A ring of 25 squares around 1/10 of a flux quantum

· · A · · · · ·
· B C · · · · ·
D E F · · G H ·
I J K L M N O P
Q R ○ ○ ○ S · ·
T U V W X Y · ·

A flux f = 1/10 threads the hole ○, and the lettered unit squares are field-free, with Neumann walls. Bound the lowest eigenvalue λ₁ of the continuum magnetic Laplacian.

Bounds, including those on the difference between two levels, are rounded outwards (lower ones down, upper ones up). Gaps and that difference come from the printed bounds.

For an upper bound, let ψ have constant modulus, and let its phase change only across the strips from the hole to the outside: L, M, S, V, W and X of length 1; QR of length 2; ACFK of length 4. They add like resistors, to Σ1/length = 27/4, so λ₁ ≤ (π/5)²/(25×27/4) ≤ 0.00234.

From below, split ψ into its means on the squares and a remainder, which costs at least π². That gives 1/λ₁ ≤ 1/a + 1/π², where a is the lowest level of the squares' graph Laplacian, with the phase π/5 on UV. Less 0.00143, that matrix has these Gaussian pivots:

square | neighbours | diagonal | pivot
A | C | 0.99857 | 0.999
B | C E | 1.99857 | 1.999
C | A B F | 2.99857 | 1.497
D | E I | 1.99857 | 1.999
E | B D F J | 3.99857 | 2.831
F | C E K | 2.99857 | 1.702
G | H N | 1.99857 | 1.999
H | G O | 1.99857 | 1.498
I | D J Q | 2.99857 | 2.377
J | E I K R | 3.99857 | 2.866
K | F J L | 2.99857 | 1.767
L | K M | 1.99857 | 1.433
M | L N | 1.99857 | 1.301
N | G M O S | 3.99857 | 2.562
O | H N P | 2.99857 | 1.637
P | O | 0.99857 | 0.388
Q | I R T | 2.99857 | 2.391
R | J Q U | 2.99857 | 1.699
S | N Y | 1.99857 | 1.164
T | Q U | 1.99857 | 1.394
U | R T V | 2.99857 | 1.129
V | U W | 1.99857 | 1.113
W | V X | 1.99857 | 1.100
X | W Y | 1.99857 | 1.089
Y | S X | 1.99857 | 8.1×10⁻⁵

All 25 are positive, so a > 0.00143 and λ₁ ≥ 0.00142. On Crouzeix–Raviart triangles of diameter h:

h | edges | Liu's bound | linear Ritz | gap/Ritz | time
1 | 169 | 0.00154 | 0.00184 | 16% | 10 ms
1/2 | 638 | 0.00162 | 0.00174 | 6.9% | 30 ms
1/4 | 2476 | 0.001653 | 0.001702 | 2.9% | 50 ms
1/8 | 9752 | 0.001667 | 0.001687 | 1.2% | 0.3 s

Given Liu's bound on a higher level, Lehmann–Goerisch with quartic elements encloses two.

f | graph bound | given | λ₁ | λ₂ | strips' bound
1/12 | 0.000995 | λ₃ ≥ 0.24 | 0.001166 to 0.001167 | 0.09929 to 0.09930 | π²/6075 ≤ 0.00163
1/10 | 0.00142 | λ₃ ≥ 0.24 | 0.001676 to 0.001677 | 0.09821 to 0.09823 | 4π²/16875 ≤ 0.00234
1/6 | 0.00393 | λ₃ ≥ 0.243 | 0.004612 to 0.004613 | 0.09232 to 0.09233 | 4π²/6075 ≤ 0.00650
1/4 | 0.00867 | λ₃ ≥ 0.247 | 0.01015 to 0.01016 | 0.08230 to 0.08232 | π²/675 ≤ 0.0147
1/3 | 0.0147 | λ₃ ≥ 0.251 | 0.01737 to 0.01738 | 0.07093 to 0.07094 | 16π²/6075 ≤ 0.0260
5/12 | 0.0214 | λ₃ ≥ 0.254 | 0.02512 to 0.02513 | 0.06031 to 0.06033 | π²/243 ≤ 0.0407
1/2 | 0.0250 | λ₃ ≥ 0.255 | 0.02939 to 0.02940 | 0.05503 to 0.05504 | 4π²/675 ≤ 0.0585

At f = 1/2 they avoid crossing by 0.0256 to 0.0257, and the lower quartic state has these probabilities, in percent and uncertified:

   ·    ·  7.5    ·    ·    ·    ·    ·
   ·  7.0  7.1    ·    ·    ·    ·    ·
 6.4  6.5  6.4    ·    ·  2.4  2.4    ·
 6.0  5.9  5.6  4.5  3.0  2.1  2.2  2.4
 5.3  4.9    ○    ○    ○  0.9    ·    ·
 4.7  3.9  2.1  0.6 <0.1  0.2    ·    ·